A two-dimensional donor with mass ratio 0.25, odd in x: a moment bootstrap for the energy, and which identities to add

An electron moves in the xz plane at distance r from a charge 1 fixed at the origin, and at distance ρ from the z axis. Its mass is 0.25 along z and 1 across, so throughout, the z terms of ∇² and of products of gradients are divided by 0.25. E is the lowest level that is odd in x. In the crystal's effective atomic units
  H = −∇²/2 + V, with V = −1/r.
A large variational calculation gives E ≈ −0.147748 (computed), and the continuum for this symmetry starts at 0. The task is to prove a lower bound without a basis set.

The configurations are 0 ≤ ρ ≤ r. The lowest state is unique and has no nodes beyond those that its symmetry forces, so it is χ times a function of r and ρ², where χ = x. As ∇²χ = 0, ∇²(χf) = χΔf, where Δf = ∇²f + 2∇χ·∇f/χ. Then, off the axis,
  |∇r|² = 4 − 3ρ²/r², |∇ρ|² = 1, ∇r·∇ρ = ρ/r, Δr = 3/r + 3ρ²/r³, Δρ = 2/ρ.

Let ψ be the lowest state, ⟨X⟩ the mean of X with weight |ψ|², and g = ∇ ln(ψ/χ). For any function f, ⟨f(H − E)⟩ = 0, which after integrating by parts reads
  ⟨f|g|²/2 + f(V − E) − Δf/4⟩ = 0.
For any vector field Y, integrating by parts gives
  ⟨Y·g + div Y/2⟩ = 0,
where div includes the weight |χ|², so that div(h∇v) = ∇h·∇v + hΔv. Here Y and ∇f must stay bounded near the charges, have no jumps, and grow at most like a power, so that no boundary term is left. The bootstrap keeps a few of these identities, forgets that they come from a wave function, and allows any probability distribution of the configuration and of g that satisfies them. The bound is the lowest energy of any allowed distribution. An identity that this distribution already satisfies can't improve it alone. One that it violates may not either, if other distributions tie with it. To prove a bound, add the identities with multipliers, so that f and Y become sums, and κ multiplies the virial theorem, ⟨|g|²/2 − V′/2⟩ = 0, where V′ is the derivative of V with respect to a dilation, which multiplies each term by its degree in length. Completing the square in g gives
  ⟨f(V − E) − κV′/2 − Δf/4 + div Y/2 − |Y|²/(2(f + κ))⟩ ≤ 0, provided that f ≥ 0 and f + κ ≥ 0.
So if the function in these brackets is nowhere negative with E₀ in place of E, then (E − E₀)⟨f⟩ ≥ 0, and E ≥ E₀. “Proved” means that this was verified rigorously for all configurations by Bernstein subdivision. Proved bounds are rounded down, and the gaps and their percentages come from the bounds and E as printed. Limits are for ε → 0⁺, and a vanishing probability can still add to a mean that is large there. The distributions are rounded, so they meet even the kept identities only to within about 3% of their terms.

Each round scans a list of 17 simple identities for single additions, taking each f with its matching Y. It also looks for groups, by adding all the identities up to some degree and, if they gain, dropping the least useful in turn. It sets aside additions that gain too little, are numerically doubtful, or would bring more than 6 new identities or 17 in all. Of the rest it keeps the one with the largest estimate of ln(old gap/new gap)/(n + 1), even if another has a better bound. Here n is the number of identities added, and the gap is to the computed E. Any other additions shown are picked afterwards, and only if their bounds are worse and don't nearly tie. The tests on the distributions also come afterwards, and play no part in the choice.

Start with (1) and (2):
  (1) f = 1: ⟨|g|²⟩/2 − ⟨1/r⟩ − E = 0.
  (2) Y = ∇r: ⟨∇r·g⟩ + 3⟨1/r⟩/2 + 3⟨ρ²/r³⟩/2 = 0.
With f = 1 and Y = 0.67∇r, E ≥ −0.9 is proved, which leaves a gap of 0.75 to the computed E.
The allowed distribution with the lowest energy is about this one (computed), which no wave function has:
  probability 1 at r = 5, ρ = 0 (along the axis), with g = −0.67∇r
  probability 1.6ε at r = ε, ρ = 0 (at the origin, along the axis), with g = −0.67∇r

Round 1. Some of the candidate identities, tested on this distribution with E = −0.9:
  (3) f = ρ²: ⟨ρ²|g|²⟩/2 − 3/2 − ⟨ρ²/r⟩ − E⟨ρ²⟩ = 0.
    Here the left side is 0 − 1.50 + 0 + 0 ≈ −1.50.
  (4) f = r: ⟨r|g|²⟩/2 − 3⟨1/r⟩/4 − 3⟨ρ²/r³⟩/4 − 1 − E⟨r⟩ = 0.
    Here the left side is 4.49 − 1.35 + 0 − 1.00 + 4.50 ≈ 6.64.
  (5) Y = r∇r: ⟨r∇r·g⟩ + 7/2 = 0.
    Here the left side is −13.4 + 3.5 ≈ −9.9.
  (6) The virial theorem, from ⟨[H, G]⟩ = 0 for the generator G of dilations: ⟨|g|²⟩/2 − ⟨1/r⟩/2 = 0.
    Here the left side is 0.898 − 0.900 ≈ −0.002.
  (7) Y = ρ∇ρ: ⟨ρ∇ρ·g⟩ + 3/2 = 0.
    Here the left side is 0 + 1.50 ≈ 1.50.
Adding identities to those kept so far would give (computed):
  (4) and (5): no gain (meaning under about 1% of what is left to gain)
  (6): no gain
  (3) and (7): E ≥ −0.30
Keep (3) and (7). Leaving one of them out would give, for example (computed):
  (3) alone: no gain
With f = 1 + 0.3ρ² and Y = 0.67∇r + 0.74ρ∇ρ, E ≥ −0.303 is proved, which leaves a gap of 0.16.
The allowed distribution with the lowest energy is about this one (computed), which no wave function has:
  probability 1 at r = 2.98, ρ = 1.72 (at 35° to the axis), with g = −0.355∇r − 0.674∇ρ
  probability 0.51ε at r = ε, ρ = 0 (at the origin, along the axis), with g = −0.67∇r

Round 2. Some of the candidate identities, tested on this distribution with E = −0.303:
  (8) Y = ρ²∇r: ⟨ρ²∇r·g⟩ + 5⟨ρ²/r⟩/2 + 3⟨ρ⁴/r³⟩/2 = 0.
    Here the left side is −4.30 + 2.48 + 0.50 ≈ −1.32.
  (6) as above.
    Here the left side is 0.554 − 0.423 ≈ 0.131.
Adding identities to those kept so far would give (computed):
  (8): E ≥ −0.291
  (6): E ≥ −0.269
Keep (6). With f = 1 + 0.5ρ², Y = 1.67∇r + 1.4ρ∇ρ and κ = 3, E ≥ −0.271 is proved, which leaves a gap of 0.12.
The allowed distribution with the lowest energy is about this one (computed), which no wave function has:
  probability 1 at r = 3.71, ρ = 2.37 (at 40° to the axis), with g = −0.245∇r − 0.487∇ρ
  probability 0.27ε at r = ε, ρ = 0 (at the origin, along the axis), with g = −0.418∇r

Round 3. Some of the candidate identities, tested on this distribution with E = −0.271:
  (9) f = r²: ⟨r²|g|²⟩/2 − 7/2 − ⟨r⟩ − E⟨r²⟩ = 0.
    Here the left side is 3.83 − 3.50 − 3.71 + 3.73 ≈ 0.35.
  (10) Y = r²∇r: ⟨r²∇r·g⟩ + 11⟨r⟩/2 − 3⟨ρ²/r⟩/2 = 0.
    Here the left side is −13.6 + 20.4 − 2.3 ≈ 4.5.
  (11) f = r³: ⟨r³|g|²⟩/2 − 33⟨r⟩/4 + 9⟨ρ²/r⟩/4 − ⟨r²⟩ − E⟨r³⟩ = 0.
    Here the left side is 14.2 − 30.6 + 3.4 − 13.8 + 13.8 ≈ −13.0.
  (12) Y = r³∇r: ⟨r³∇r·g⟩ + 15⟨r²⟩/2 − 3⟨ρ²⟩ = 0.
    Here the left side is −51 + 103 − 17 ≈ 35.
  (8) as above.
    Here the left side is −5.57 + 3.78 + 0.93 ≈ −0.86.
Adding identities to those kept so far would give (computed):
  (9) and (10): E ≥ −0.245
  (11) and (12): no gain
  (8): E ≥ −0.264
Keep (9) and (10). Leaving one of them out would give, for example (computed):
  (9) alone: no gain
With f = 1 + 0.201r² + 0.7ρ², Y = (3.43 + 0.07r²)∇r + 2.53ρ∇ρ and κ = 8, E ≥ −0.246 is proved, which leaves a gap of 0.098.
One more round was tried, but did not end in a better proved bound.

With 7 identities, the gap is 13% of the first one, and 66% of the binding energy.